The ¹I terms of f¹⁰ with a reversed quadrupole force: a test of Hund's first rule by pair counting

Ten electrons occupy the 14 states of one l = 3 shell, without spin–orbit coupling. They interact with the Slater–Condon parameters F₂ = −20, F₄ = 9 and F₆ = 1 (F₂ = F²/225, F₄ = F⁴/1089, F₆ = F⁶/7361.64, and F⁰ is dropped). Bound E, the lowest of the three ¹I terms, and compare it with the term that Hund's rules pick.

Bounds are rounded outwards (lower ones down, upper ones up). Gaps and percentages come from the printed numbers.

H = Σ V_λ n_λ, where n_λ counts the pairs of orbital angular momentum λ, and the V_λ for λ = 0, 1, … are
¹S: 60 F₂ + 198 F₄ + 1716 F₆ = 2298
³P: 45 F₂ + 33 F₄ − 1287 F₆ = −1890
¹D: 19 F₂ − 99 F₄ + 715 F₆ = −556
³F: −10 F₂ − 33 F₄ − 286 F₆ = −383
¹G: −30 F₂ + 97 F₄ + 78 F₆ = 1551
³H: −25 F₂ − 51 F₄ − 13 F₆ = 28
¹I: 25 F₂ + 9 F₄ + F₆ = −418
Hund's term ⁵I occurs once and contains the determinant with m = 3, …, −3 up and m = 3, 2, 1 down. That has n₀ = 3/7, n₁ = 30/7, n₂ = 15/7, n₃ = 32/3, n₄ = 27/7, n₅ = 379/21 and n₆ = 39/7, so E(⁵I) = −8233.

Minimizing ⟨H⟩ over mean n_λ ≥ 0, under conditions that every state obeys, bounds E from below. Of the 45 pairs, spin 0 makes Y = n₁ + n₃ + n₅ = S(S + 1)/2 + 3·10·8/8 = 30 triplets. L = 6 fixes X = 2 n₁ + 6 n₂ + 12 n₃ + 20 n₄ + 30 n₅ + 42 n₆ at 42 + 10·8·12 = 1002. So E ≥ −41598, at n₁ = 132/7, n₅ = 78/7 and n₆ = 15. The squares of the charge and spin multipoles of rank k ≤ 6 can't be negative: G_k = 10 + 2 Σ R_k n_λ ≥ 0 and G′_k = 30 + 2 (Σ_(λ odd) − 3 Σ_(λ even)) R_k n_λ ≥ 0, with the 6j symbol R_k = 7(−1)^λ{3 3 λ; 3 3 k}. The four holes form pairs too. In a channel of w = 2λ + 1 (singlet) or 3(2λ + 1) (triplet) states, reordering the operators counts h_λ = n_λ + w(1 − 2·10/14) ≥ 0 of them, so n₀ ≥ 3/7, n₁ ≥ 27/7, n₂ ≥ 15/7, n₃ ≥ 9, n₄ ≥ 27/7, n₅ ≥ 99/7 and n₆ ≥ 39/7. With v particles unpaired (the seniority), the quasi-spin Casimir gives n₀ = (10 − v)(6 − v)/28. The levels divide into 1 with v = 2 and 2 with v = 4, so n₀ ≤ 8/7.

Each step imposes the violated condition that raises the bound most. Only the closest runners-up are named, and bounds come from the unrounded minima.
1. G₆ = 10 + (1716 n₀ − 1287 n₁ + 715 n₂ − 286 n₃ + 78 n₄ − 13 n₅ + n₆)/858 is −18.4 there. Imposing G₆ ≥ 0 gives E ≥ −25941, at n₁ ≈ 10.21, n₂ ≈ 6.73, n₅ ≈ 19.79 and n₆ ≈ 8.27. In its place, n₄ ≥ 27/7 would give −28191, G′₁ (which was −67) would give −28697 and n₃ ≥ 9 would give −34200.
2. Imposing n₄ ≥ 27/7 gives E ≥ −16649, at n₁ ≈ 9.45, n₂ ≈ 4.96, n₄ = 27/7, n₅ ≈ 20.55 and n₆ ≈ 6.18. In its place, n₃ ≥ 9 would give −23407, G′₂ (which was −4.6) would give −23595 and G₃ (which was −15) would give −23829.
3. Imposing n₃ ≥ 9 gives E ≥ −14115, at n₁ ≈ 6.35, n₂ ≈ 2.87, n₃ = 9, n₄ = 27/7, n₅ ≈ 14.65 and n₆ ≈ 8.27. In its place, G₃ (which was −15) would give −14537.
4. Imposing n₀ ≥ 3/7 gives E ≥ −13256, at n₀ = 3/7, n₁ ≈ 6.56, n₂ ≈ 2.21, n₃ = 9, n₄ = 27/7, n₅ ≈ 14.44 and n₆ ≈ 8.51. In its place, G′₁ (which was −3.8) would give −13379.
5. G′₁ = 30 + (36 n₀ − 11 n₁ + 27 n₂ − 6 n₃ + 6 n₄ + 3 n₅ − 27 n₆)/6 is −5.7 there. Imposing G′₁ ≥ 0 gives E ≥ −12146, at n₀ = 3/7, n₁ = 333/56, n₂ ≈ 2.68, n₃ = 9, n₄ = 27/7, n₅ = 843/56 and n₆ ≈ 8.03.
Now all 19 hold. The linear program's multipliers give a certificate, in which no term after the first is negative in this sector. Using Σ n_λ = 45,
H = −12146 + (6160/3) h₄ + 822 h₃ + 2877 h₀ + 194 G′₁ + 104 (Y − 30) + (157/3) (X − 1002) ≥ −12146.

The best ¹I vector in 14 determinants, with n_λ ≈ 0.47, 4.63, 2.61, 10.43, 4.42, 14.94, 7.51, gives E ≤ −8998. Its excess of 3148 over −12146 comes from the certificate's terms (multiplier times value in the unrounded state), led by 822·1.43 for h₃ (37%), (6160/3)·0.560 for h₄ (37%), 194·3.68 for G′₁ (23%) and 2877·0.0370 for h₀ (3%). The linear program (3 ms) leaves a gap of 412% of 765, that vector's distance to ⁵I. For O cubic in the fermion operators, O†O + OO† ≥ 0 has no three-body part. These T1 and T2 conditions (90 ms) raise the bound to −11580 (gap 338%).
So −3347 ≤ E − E(⁵I) ≤ −765, with the lower bound from the run with T1 and T2, whose own certificate isn't printed. The trial state proves that ⁵I isn't the ground term.

Lower and upper bounds on the lowest term of each of these types, measured from ⁵I:
term | how many | linear program | + T1, T2 | at most
¹S | 2 | −5723 | −5172 | −4648
¹D | 4 | −5700 | −4968 | −3826
¹F | 1 | −5483 | −4692 | 189
¹G | 4 | −5065 | −4346 | −2704
¹H | 2 | −4541 | −3901 | −2011
¹I | 3 | −3913 | −3347 | −765
¹K | 1 | −3181 | −2557 | 1905
¹L | 2 | −2343 | −1545 | 375
¹N | 1 | −355 | 1063 | 1065